Certified bond orders and spin densities of a seven-site cluster with 14 bonds in the Hubbard model

The seven sites have one orbital each, and the 14 bonds are 1–2–3–4–5–6, 1–3, 1–5, 1–7, 2–5, 2–7, 3–6, 3–7, 4–6 and 5–7. The Hamiltonian is H = −t Σ hᵢⱼ + U Σ nᵢ↑nᵢ↓, where hᵢⱼ = Σσ (c†ᵢσ cⱼσ + h.c.) hops along a bond. Here t = 1 and U = 2, so energies are in units of t.

Consider the lowest state of this finite lattice model with eight electrons and total spin S = Sᶻ = 1, or the equal mixture if there are several. We bound its expectation values of 12 local operators X, such as h₄₆, Sᶻ₁, n₄↑n₄↓ and S₄·S₆. A bond's order is ⟨hᵢⱼ⟩/2.

Bounds are rounded outwards (lower ones down, upper ones up). Ratios and percentages come from the printed numbers.

The one-electron levels are −4.117, −1.368, 0, 1 (three times) and 2.485, so eight free electrons leave an open shell, with two in the three orbitals at 1. A Lanczos vector of spin 1 over 735 determinants shows that the lowest triplet has ⟨H⟩ ≤ −5.1697, against −4.9274 for the best determinant found, a correlation energy of 0.2423. So that triplet's ⟨X⟩ lies between the least and greatest values over all moments that obey its ceiling on ⟨H⟩, make ⟨A†B⟩ a positive semidefinite matrix, and have ⟨A†Z⟩ = 0 for Z = Σnᵢ − 8 and the total Sᶻ − 1 and S⁺. They are also invariant under the 24 permutations of the sites that preserve H. A and B run over 1, cᵢσ, nᵢ, nᵢ↑nᵢ↓, cᵢ↑cᵢ↓ and the spins Sᵢ and the families below, together with adjoints, spin-rotated images and i ↔ j.

level | added | moments | ⟨H⟩ ≥ | room under the ceiling | room/correlation energy | seconds for all X
1 | nᵢ↓cᵢ↑ on the 7 sites | 108 | −5.6591 | 0.4894 | 202% | 1.1
2 | Sᶻᵢcⱼ↑ + S⁻ᵢcⱼ↓ on the 14 bonds | 258 | −5.2756 | 0.1059 | 44% | 4.3
3 | Sᶻᵢcₖ↑ + S⁻ᵢcₖ↓ on the 7 pairs i, k two bonds apart; nᵢcⱼ↑ on the 14 bonds; c†ⱼ↓cᵢ↑cᵢ↓ on the 14 bonds | 802 | −5.1716 | 0.0019 | 0.78% | 53
4 | stationarity conditions, ⟨[H, A†B]⟩ = 0, true of any eigenstate, for A and B of the form cᵢ↑ or nᵢ↓cᵢ↑ | 802 | −5.1712 | 0.0015 | 0.62% | 55

Each end of each interval on ⟨X⟩ has its own verified certificate.

X | level 1 | level 2 | level 3 | level 4 | symmetry-averaged trial state
h₁₂ | [0.18, 0.83] | [0.31, 0.67] | [0.3909, 0.4199] | [0.4033, 0.4109] | 0.4042
h₁₃ | [0.28, 0.73] | [0.43, 0.65] | [0.5560, 0.5825] | [0.5676, 0.5706] | 0.5699
h₃₄ | [0.33, 0.91] | [0.49, 0.78] | [0.5922, 0.6292] | [0.6097, 0.6135] | 0.6102
h₄₆ | [0.13, 1.79] | [0.58, 1.70] | [1.5534, 1.6229] | [1.5717, 1.6019] | 1.6011
h₄₆ − h₁₂ | [−0.54, 1.46] | [−0.03, 1.33] | [1.1405, 1.2238] | [1.1614, 1.1979] | 1.1969
Sᶻ₁ | [−0.01, 0.39] | [0.13, 0.37] | [0.3374, 0.3466] | [0.3391, 0.3448] | 0.3447
Sᶻ₃ | [−0.21, 0.29] | [−0.12, 0.13] | [−0.0146, −0.0044] | [−0.0118, −0.0073] | −0.0106
Sᶻ₄ | [−0.21, 0.37] | [−0.10, 0.25] | [−0.0102, 0.0027] | [−0.0080, 0.0002] | −0.0064
n₃↑n₃↓ | [0.05, 0.54] | [0.18, 0.47] | [0.3962, 0.4194] | [0.4051, 0.4102] | 0.4092
n₄↑n₄↓ | [0.03, 0.47] | [0.07, 0.32] | [0.1084, 0.1242] | [0.1151, 0.1198] | 0.1155
S₁·S₂ | [−0.33, 0.58] | [−0.17, 0.15] | [0.1133, 0.1248] | [0.1154, 0.1225] | 0.1221
S₄·S₆ | [−0.68, 0.68] | [−0.44, 0.07] | [−0.3818, −0.3493] | [−0.3686, −0.3570] | −0.3678

Level 3 proves that ⟨h₄₆⟩ > ⟨h₁₂⟩ and that the spin density on site 3 is negative. Subtracting level 4's intervals of h₄₆ and h₁₂ would give [1.1608, 1.1986], 1.04 times as wide as bounding the difference itself.

A worse trial state raises the ceiling. At level 3 the interval for h₁₂ then grows like this:

ceiling raised by | room | interval | width/√room
0 | 0.0019 | [0.3909, 0.4199] | 0.67
0.002 | 0.0039 | [0.3845, 0.4268] | 0.68
0.006 | 0.0079 | [0.3756, 0.4374] | 0.70
0.03 | 0.0319 | [0.3451, 0.4887] | 0.80

From the first row to the third, the width goes as the room to the power 0.53, near the ½ expected if the least energy at fixed ⟨X⟩ is quadratic in ⟨X⟩.